Order of two Bloch levels at Z in an orthorhombic lattice with space group Pbam

A particle in the infinite continuum has H = −∇² + V, with

V = −C₁ − 1.5 C₂ + 2 C₃
C₁ = cos z
C₂ = cos x cos y cos z
C₃ = sin x sin 2y

The coordinates are the phases bᵢ·r of the cell's reciprocal basis, so ∇² = ∂x² + 0.75∂y² + 1.25∂z², with energies in units of ħ²b₁²/2m. Reciprocal vectors G = (h, j, l) have integer entries, and |G|² = h² + 0.75j² + 1.25l².

At Bloch vector k = (0, 0, 1/2), sector A is even under (x, y, z) → (−x + π, y + π, z), (x + π, −y + π, z) and (x, y, −z). Sector B is even under (−x + π, y + π, z) and (x + π, −y + π, z), and odd under (x, y, −z). Bound their lowest levels, E_A and E_B, and Δ = E_B − E_A.

Bounds are rounded outwards (lower ones down, upper ones up), and each term in a sum's upper bound is rounded up. Percentages and bounds on Δ come from the printed numbers.

Term by term V ≥ −(1×1 + 1.5×1 + 2×1) = −4.5, and subdividing the cell proves V ≥ v = −3.29.

Sector A has symmetrized waves of kinetic energy 0.3125, 2.0625, 2.8125, …, of which five are needed.

function | kinetic energy t | mean square
f₁ = cos(z/2) | 0.3125 | 1/2
f₂ = cos x cos y cos(z/2) | 2.0625 | 1/8
f₃ = cos(3z/2) | 2.8125 | 1/2
f₄ = sin x sin 2y cos(z/2) | 4.3125 | 1/8
f₅ = cos x cos y cos(3z/2) | 4.5625 | 1/8

C₁f₁ = (1/2) f₁ + (1/2) f₃
C₂f₁ = (1/2) f₂ + (1/2) f₅
C₃f₁ = f₄
Vf₁ = −0.5 f₁ − 0.75 f₂ − 0.5 f₃ + 2 f₄ − 0.75 f₅

So f₁ has energy θ = 0.3125 − 0.5 = −0.1875, and squared couplings (after normalization) w₂ = 0.75²/4 = 0.140625, w₃ = 0.5² = 0.25, w₄ = 2²/4 = 1 and w₅ = 0.75²/4 = 0.140625. W = V − v is nonnegative with mean 2.79 in f₁, so Cauchy–Schwarz gives W ≥ |Wf₁⟩⟨Wf₁|/⟨f₁, Wf₁⟩ (Aronszajn). This rank-one term lifts the lowest level of −∇² + v from −2.9775 to at least E, for any E between that and the next level, −1.2275, at which Σ w/(t + v − E) ≤ 2.79²/(E + 2.9775) − 2.79. At E = −1.35 the left side is 0.140625/0.1225 + 0.25/0.8725 + 1/2.3725 + 0.140625/2.6225 ≤ 1.148 + 0.287 + 0.422 + 0.054 = 1.911 and the right is at least 1.992, so E_A ≥ −1.35. V averages −0.5 in f₄, so f₁ + u f₄ has energy (−0.1875 + u + 0.953125 u²)/(1 + 0.25 u²), and u = −0.47 gives E_A ≤ −0.42.

Sector B starts at t = 0.3125, 2.0625, 2.8125, …, of which five are needed.

function | t | mean square
g₁ = sin(z/2) | 0.3125 | 1/2
g₂ = cos x cos y sin(z/2) | 2.0625 | 1/8
g₃ = sin(3z/2) | 2.8125 | 1/2
g₄ = sin x sin 2y sin(z/2) | 4.3125 | 1/8
g₅ = cos x cos y sin(3z/2) | 4.5625 | 1/8

C₁g₁ = −(1/2) g₁ + (1/2) g₃
C₂g₁ = −(1/2) g₂ + (1/2) g₅
C₃g₁ = g₄
Vg₁ = 0.5 g₁ + 0.75 g₂ − 0.5 g₃ + 2 g₄ − 0.75 g₅

Here θ = 0.3125 + 0.5 = 0.8125, and w₂ = 0.75²/4 = 0.140625, w₃ = 0.5² = 0.25, w₄ = 2²/4 = 1 and w₅ = 0.75²/4 = 0.140625. Now W has mean 3.79, and E = −1.27 lies between −2.9775 and −1.2275. The sum is 0.140625/0.0425 + 0.25/0.7925 + 1/2.2925 + 0.140625/2.5425 ≤ 3.309 + 0.316 + 0.437 + 0.056 = 4.118, against 3.79²/1.7075 − 3.79 ≥ 4.622, so E_B ≥ −1.27. V averages 0.5 in g₄, so g₁ + u g₄ has energy (0.8125 + u + 1.203125 u²)/(1 + 0.25 u²), and u = −0.47 gives E_B ≤ 0.58.

So far −0.85 ≤ Δ ≤ 1.93, which leaves the order open. Now let P project on a sector's n functions of least kinetic energy, listed above or not. Ritz's upper bound ignores the rest. Schur's lower bound keeps the couplings to them, but lowers V to −3.29 among them. Aronszajn's lowers W = V + 3.29 ≥ 0 to WP(PWP)⁻¹PW, and also bounds the second level, which Temple's inequality needs.

sector | n | Ritz (upper) | Schur | Aronszajn | Temple | (upper − best lower)/splitting | time
A | 1 | −0.18 | −1.48 | −1.35 | no bound | 113% | 5 ms
A | 3 | −0.36 | −0.96 | −0.86 | −3.68 | 48% | 5 ms
A | 7 | −0.620 | −0.665 | −0.658 | −0.739 | 3.7% | 4 ms
A | 16 | −0.6400 | −0.6481 | −0.6477 | −0.6806 | 0.75% | 5 ms
A | 36 | −0.64556 | −0.64654 | −0.64652 | −0.65268 | 0.093% | 8 ms
A | 80 | −0.6463792 | −0.6463868 | −0.6463867 | −0.6464841 | 0.00073% | 17 ms
B | 1 | 0.82 | −1.34 | −1.27 | no bound | 202% | 4 ms
B | 3 | 0.66 | −0.21 | −0.10 | no bound | 74% | 4 ms
B | 7 | 0.413 | 0.358 | 0.366 | 0.244 | 4.5% | 5 ms
B | 16 | 0.3917 | 0.3851 | 0.3853 | 0.3548 | 0.62% | 6 ms
B | 36 | 0.3879 | 0.3867 | 0.3867 | 0.3789 | 0.12% | 9 ms
B | 80 | 0.3870078 | 0.3869995 | 0.3869996 | 0.3868800 | 0.00079% | 19 ms

Hence 1.0333788 ≤ Δ ≤ 1.0333945, and A is lower. Among all the levels at this k (uncertified), E_A is band 1 and E_B is band 5.

First-order perturbation theory gives Δ = 1. Second order gives −0.1875 − 0.140625/1.75 − 0.25/2.5 − 1/4 − 0.140625/4.25 ≈ −0.6509 for A, which is provably too low, by about 0.44% of |Δ|. For B it gives 0.8125 − 0.140625/1.75 − 0.25/2.5 − 1/4 − 0.140625/4.25 ≈ 0.3491, which is provably too low, by about 3.7% of |Δ|.

Against E_A ≈ −0.6464, at n = 7 the Ritz value, −0.6200, is 0.0264 too high and the Schur bound, −0.6647, is 0.0183 too low. The omitted part of the state has mean kinetic energy 7.2 and mean potential −0.7 (uncertified), where the bound assumes −3.29. Giving every omitted function the least of their kinetic energies, 5.0625, makes the Schur bound −0.7161, which multiplies its error by 3.8. Using the floor −4.5 instead makes the Schur bound −0.6888, which multiplies its error by 2.3.